Closed-form bounds for 2-vinylnaphthalene in the Hubbard model

The molecule is C₁₂H₁₀, with the SMILES C=Cc1ccc2ccccc2c1. Its 12 carbons, numbered in that order, have one π orbital each, and the 13 bonds are 1–2–…–12, 3–12 and 6–11. The Hamiltonian is H = −t Σ hᵢⱼ + U Σ nᵢ↑nᵢ↓, where hᵢⱼ = Σσ (c†ᵢσ cⱼσ + h.c.) hops along a bond. Here t = 1 and U = 2.4, so energies are in units of t.

We bracket E₀, the lowest energy of this finite lattice model with 12 π electrons, from the bond graph and its spectrum. Working figures are rounded, while bounds come from interval arithmetic.

Bounds are rounded outwards (lower ones down, upper ones up), and working figures to the nearest. Gaps and percentages come from the printed bounds, and a percentage after “at least” is rounded down.

The graph is bipartite, with the six atoms 1, 3, 5, 7, 9 and 11 on one sublattice and six on the other, so by Lieb's theorem the ground state has spin 0. Its adjacency matrix A has no zero eigenvalues, and the eigenvalues are ±x, where y = x² solves y⁶ − 13y⁵ + 61y⁴ − 131y³ + 134y² − 60y + 9 = 0. So x = 2.3427, 1.8195, 1.3533, 1.2016, 0.7922 and 0.5463. Dropping the repulsion gives E₀ ≥ −2Σx ≥ −16.112.

At half filling the repulsion equals 1.2Σ(nᵢ − 1)². Give each atom all of its repulsion and half of each hop. Its d neighbours act as one orbital with hopping √d/2, so that star's lowest energy is 0.6 − √(0.36 + d). With one of degree 1, eight of degree 2 and three of degree 3, E₀ ≥ −0.5662 − 8×0.9363 − 3×1.2331 = −11.7559.

Langer and Mattis's bound splits H − 7.2 by spin, into two copies of Tσ + 0.6Σsᵢ(nᵢσ − ½), where Tσ is one spin's hopping and sᵢ = 2nᵢ,−σ − 1 = ±1 is conserved. With s the diagonal matrix of those signs, each is at least −½tr√(A² + 0.36 − 0.6(As + sA)). Changing sign on one sublattice reverses only the last term, so by concavity it can be dropped:
E₀ ≥ 7.2 − tr√(A² + 0.36) ≈ 7.2 − 2(2.4183 + 1.9159 + 1.4803 + 1.3431 + 0.9938 + 0.8114) = −10.7256, and the certified bound is E₀ ≥ −10.726.

For upper bounds, let the two spins fill the negative levels of −A with opposite staggered potentials ±Δ. At Δ = 0.4, with ω = √(x² + Δ²), each eigenvalue ±x contributes −x²/ω to the hopping energy and Δ/ω to the total staggered moment.

x | eigenvalues | ω | x²/ω | Δ/ω
2.3427 | 2 | 2.3766 | 2.3093 | 0.1683
1.8195 | 2 | 1.8629 | 1.7771 | 0.2147
1.3533 | 2 | 1.4112 | 1.2978 | 0.2834
1.2016 | 2 | 1.2664 | 1.1401 | 0.3159
0.7922 | 2 | 0.8875 | 0.7071 | 0.4507
0.5463 | 2 | 0.6771 | 0.4408 | 0.5908

The hopping energy is −15.3444, and the moment per atom is m = 0.33730. Each atom's double occupancy is (1 − mᵢ²)/4, and uneven moments only lower the total, so this spin-density wave's repulsion is at most 7.2(1 − m²) ≈ 6.3808, and E₀ ≤ −8.963. A self-consistent unrestricted determinant reaches −8.996, with |n↑ − n↓| = 0.60 (1), 0.46 (2), 0.43 (12), 0.37 (5), 0.36 (4, 10), 0.35 (7), 0.32 (8, 9), 0.30 (3), 0.25 (6) and 0.24 (11) on the atoms in brackets.

The free determinant Φ can also be mixed with Σ(nᵢ↑ − ½)(nᵢ↓ − ½)Φ. Φ's bond orders pᵢⱼ = (sign A)ᵢⱼ are 0.909 (1–2), 0.409 (2–3), 0.550 (3–4), 0.662 (3–12), 0.739 (4–5), 0.546 (5–6), 0.560 (6–7), 0.513 (6–11), 0.721 (7–8), 0.603 (8–9), 0.724 (9–10), 0.551 (10–11) and 0.566 (11–12). Before rounding, they have Σp⁴ = 2.480 over all pairs and Σp³ = 3.478 over bonds. By Wick's theorem the new state has norm² v = (12 + 2×2.480)/16 = 1.060, and lies (16.111 + 2×3.478)/(4v) = 5.440 above Φ. This two-state mixture has about −8.911 + 2.720 − √(2.720² + 5.76v), and gives E₀ ≤ −9.865.

With the two-state mixture, −10.726 ≤ E₀ ≤ −9.865, a gap of 8.7% of that state's binding energy from separate atoms. A Lanczos vector over 853,776 determinants reaches −10.137, so at least 31% of that gap is on the upper side. The ground state is also a trial state at any other U′, with energy E₀ + (U′ − 2.4)D, where D = Σ⟨nᵢ↑nᵢ↓⟩. Langer and Mattis's bound is −13.456 at U′ = 1 and −8.041 at U′ = 4.5, so (−8.041 + 10.137)/2.1 ≤ D ≤ (−10.137 + 13.456)/1.4. The mean double occupancy D/12 therefore lies between 0.083 and 0.198.